The mixture A₂B₂ in a one-dimensional trap, with contact forces

Two bosons A of mass 6 and two bosons B of mass 1 move in ℝ, each with p²/2m + ½mx² (ħ = ω = 1). A pair at distance r has V = 0 for AA, V = −0.25δ(r) for AB and V = 0.25δ(r) for BB. E is the ground-state energy.

Bounds, including those on the pairs' levels, are rounded outwards (lower ones down, upper ones up). The gap and percentages come from the printed numbers.

The total mass is 12 + 2 = 14. Post's identity makes H − 1/2 a sum of pair terms ½wp² + ½kr² + V, with k = mm′/14 and w = (m + m′)²/(14mm′). For gδ(r) the lowest level is η√(wk), where 2Γ(¾ − η/2)/Γ(¼ − η/2) = −γ and γ = g/(w³k)^¼.
pair | number | k | w | √(wk) | γ | η | level ≥
AA | 1 | 18/7 | 2/7 | 0.8571 | 0 | 0.5000 | 0.4285
AB | 4 | 3/7 | 7/12 | 0.5000 | −0.4629 | 0.1859 | 0.0929
BB | 1 | 1/14 | 2/7 | 0.1429 | 1.2374 | 0.9503 | 0.1357
So E ≥ 0.5 + 0.4285 + 4 × 0.0929 + 0.1357 = 1.4358.

The internal kinetic energy of A₂ and B₂ can be reshared, since any normalized mix of pᵢ − P/N, pⱼ − P′/N′ and two species' relative momentum is conjugate to r, with P and P′ their total momenta. A share s from N bosons of total mass M gives like pairs w = 4s/M, and n unlike pairs √w = Σ√(s(N − 1)²/Mn) + √((M + M′)²/14MM′n). A gives 0.74 (was 6/7) to AA and 0.26 (was 1/7) to AB; B gives 0.9 (was 6/7) to AB and 0.1 (was 1/7) to BB (10 ms to optimize).
pair | w, rounded down | √(wk) | γ | η | level ≥
AA | 0.74 × 1/3 ≥ 0.24666 | 0.7964 | 0 | 0.5000 | 0.3982
AB | [√(0.26 × 1/48) + √(0.9 × 1/8) + √(7/48)]² ≥ 0.62550 | 0.5178 | −0.4393 | 0.2047 | 0.1059
BB | 0.1 × 2 ≥ 0.20000 | 0.119523 | 1.61696 | 1.024918 | 0.1225
Now E ≥ 0.5 + 0.3982 + 4 × 0.1059 + 0.1225 = 1.4443.

From above take exp(−½Σar²), with a = 2.6 for AA, 0.56 for AB and 0.022 for BB. A pair has ⟨r²⟩ = (1/2)R and ⟨δ⟩ = 1/√(πR), where R is its resistance in a network of conductances a. Modes within A have stiffness 2 × 2.6 + 2 × 0.56 = 6.32 and within B have stiffness 2 × 0.56 + 2 × 0.022 = 1.164. Energies are rounded up.
pair | R | (1/4)a(1/m + 1/m′) | (1/4)kR | ⟨V⟩ | all such pairs
AA | 2/6.32 ≈ 0.3165 | 0.2167 | 0.2035 | 0 | 0.4202
AB | (1/2)/6.32 + (1/2)/1.164 + 1/2.240 ≈ 0.9551 | 0.1634 | 0.1024 | −0.1443 | 0.4860
BB | 2/1.164 ≈ 1.718 | 0.0110 | 0.0307 | 0.1077 | 0.1494
With the centre of mass, E ≤ 1.5556.

So 1.4443 ≤ E ≤ 1.5556. The gap 0.1113 is 16% of the trial state's Σ|⟨V⟩| = 0.685, and resharing closed 7% of Post's. Gaussians of the unrounded widths overshoot the reshared levels by totals of 0.0002 for AA, 0.0637 for AB and 0.0450 for BB, leaving 0.0024 for the trial state's extra kinetic energy and rounding. Attraction wins, as E is below the free 2.

Changing only AB gives:
V for AB | A's share to AB | Post | reshared | upper
0.25δ(r) | 0.12 | 2.502 | 2.503 | 2.584
−0.125δ(r) | 0.19 | 1.777 | 1.779 | 1.835
−0.5δ(r) | 0.469 | 0.549 | 0.618 | 0.937